Is there a gap in a qubit chain with the moves 0110 ↔ 1000 and 1010 ↔ 1110?

Each site of an infinite chain has the states |0⟩, |1⟩, and H = Σhᵢ, where hᵢ acts on 4 consecutive sites as P₁ + P₂ + (1/2)P₃, with orthogonal projectors on
P₁: 2|0110⟩ − |1000⟩
P₂: |1010⟩ − |1110⟩
P₃: the span of |0001⟩, |1001⟩, |1101⟩
Bound Δ, the infimum of the positive spectrum over all finite defects and domain walls between zero-energy states.

All bounds are rounded outwards (lower ones down, upper ones up). The percentage width comes from the printed bounds, as does the percentage after “at least”, which is rounded down.

Up to period 3, the repeating patterns on which no term acts are 0 and 1.

Upper bounds. H maps a finite defect in such patterns only to other shapes and positions of it, and any positive level among these is at least Δ (z is the Bloch phase per step, tried at ±1). A search of hundreds of defects for low levels gave these examples:
- …000 110 111… and …000 1000 111… form a closed class, which stays in place. On it 5H = [[9,−2], [−2,6]]. Here the lowest level is 1.
- …000 1010 111… and …000 1110 111… form a closed class, which stays in place. On it 2H = [[2,−1], [−1,3]]. Here the lowest level is (5 − √5)/4 ≤ 0.6910.
- …000 111… cannot move. On it H = 1/2.
- …111 000… reaches more than 1000 shapes. Keeping 3, 10, 40, 200, 1000 of them, always adding the narrowest neighbour (widths up to 3, 6, 7, 10, 12), and minimizing ⟨H²⟩/⟨H⟩, which ignores zero modes, gives Δ ≤ 0.517, 0.374, 0.348, 0.3340, 0.3330, the last at z = 1.

On 5 sites, h₁+h₂ splits the strings on which it acts into connected classes:
00001 (and 7 more with this spectrum): 1/2
00110 01000 (and 4 more with this spectrum): [[4,−2], [−2,1]]/5, eigenvalues 0, 1
01101 10001: [[13,−4], [−4,7]]/10, eigenvalues 1/2, 3/2
10101 11101 (and 1 more with this spectrum): [[1,−1], [−1,2]]/2, characteristic polynomial 4x² − 6x + 1, eigenvalues (3 − √5)/4, (3 + √5)/4

On 7 sites, h₁+h₂+h₃+h₄ has these lowest classes:
0001100 0010000: [[13,−4], [−4,2]]/10, characteristic polynomial 10x² − 15x + 1, eigenvalues (15 − √185)/20, (15 + √185)/20
0100110 0101000 0110110 0111000 1000110 1001000: [[13,−4,0,0,0,0], [−4,7,0,−5,0,0], [0,0,21,−4,−4,0], [0,−5,−4,7,0,0], [0,0,−4,0,15,−4], [0,0,0,0,−4,7]]/10, eigenvalues 0.0905, 0.518, 0.928, 1.47, …
0101010 0101110 0111010 0111110 (and 1 more with this spectrum): [[2,−1,−1,0], [−1,1,0,0], [−1,0,3,−1], [0,0,−1,1]]/2, characteristic polynomial 16x⁴ − 56x³ + 56x² − 16x + 1, eigenvalues 0.0865, 0.331, 1.10, 1.98
1001100 1010000 1101100 1110000: [[13,−4,0,0], [−4,7,0,−5], [0,0,13,−4], [0,−5,−4,7]]/10, characteristic polynomial (10x² − 15x + 1)(10x² − 25x + 14), eigenvalues (15 − √185)/20, (25 − √65)/20, (15 + √185)/20, (25 + √65)/20
1010110 1011000 1100000 1100110 1101000 1110110 1111000: [[13,−4,0,0,0,−5,0], [−4,10,−4,0,0,0,0], [0,−4,2,0,0,0,0], [0,0,0,13,−4,0,0], [0,0,0,−4,12,0,−5], [−5,0,0,0,0,18,−4], [0,0,0,0,−5,−4,7]]/10, eigenvalues 0.0108, 0.259, 0.766, 1.05, …

Lower bounds. Let εₘ be the least nonzero level of m consecutive terms with open ends. Terms more than 3 apart commute, so their products are ≥ 0, and ‖h‖ ≤ 1. Squaring the block and adding its translates, as Knabe did, then gives Δ ≥ (mεₘ − 3²)/(m − 3), which no length below makes positive. More flexibly, a semidefinite program makes Σᵢⱼhᵢhⱼ/(m − |i − j|) − γΣhᵢ/m + Y⊗1 − 1⊗Y ≥ 0 on the block, where Y acts on the excited states of m − 1 terms, within each class of strings that they connect. Over all translates Y cancels and only distant products are missing, so H² ≥ γH and Δ ≥ γ.
m | largest matrix | εₘ ≥ | in the class of | unknowns in Y | γ | seconds
4 | 7 | 0.0108 | 1010110 | 78 | fails (≈ −0.10) | 0.07
5 | 16 | 0.00258 | 01010110 | 227 | 0.0155 | 0.5
6 | 32 | 0.00258 | 001010110 | 686 | 0.3231 | 0.8
7 | 63 | 0.00258 | 0010101100 | 2201 | 0.3296 | 5
8 | 128 | 0.00301 | 00100100110 | 7697 | 0.3315 | 88
9 | 256 | 0.00301 | 001001001100 | – | not run | 0.3

What mattered at m = 6. Each version of that inequality is limited by a worst block state (uncertified), whose products at distance 0, 1, … add up to about the best γ, in units of its energy. With Y = 0 it has <1, 24, 29, 5, 21, 21% of its energy on successive terms (averaged over degenerate states), whereas Y forces equal shares.
version | % of its energy in the leading parts of h | products by distance | γ
Y = 0 | P₂: 48, P₁: 46, P₃: 6 | 0.971, −0.199, −0.037, −1.513, ≈0, ≈0 | none
no products beyond distance 3 | P₃: 42, P₂: 38, P₁: 20 | 0.792, −0.089, −0.394, −0.091 | 0.219
full | P₃: 47, P₂: 44, P₁: 9 | 0.766, −0.116, −0.351, −0.005, 0.025, 0.005 | 0.3231

So 0.3315 ≤ Δ ≤ 0.3330, a width of 0.45% of the upper bound. The level ε₉ ≤ 0.00302, with ≈0, 1, 35, 18, 3, 37, ≈0, 6, ≈0% of its energy on successive terms, lies at least 99% below Δ: the ends put it inside the bulk gap.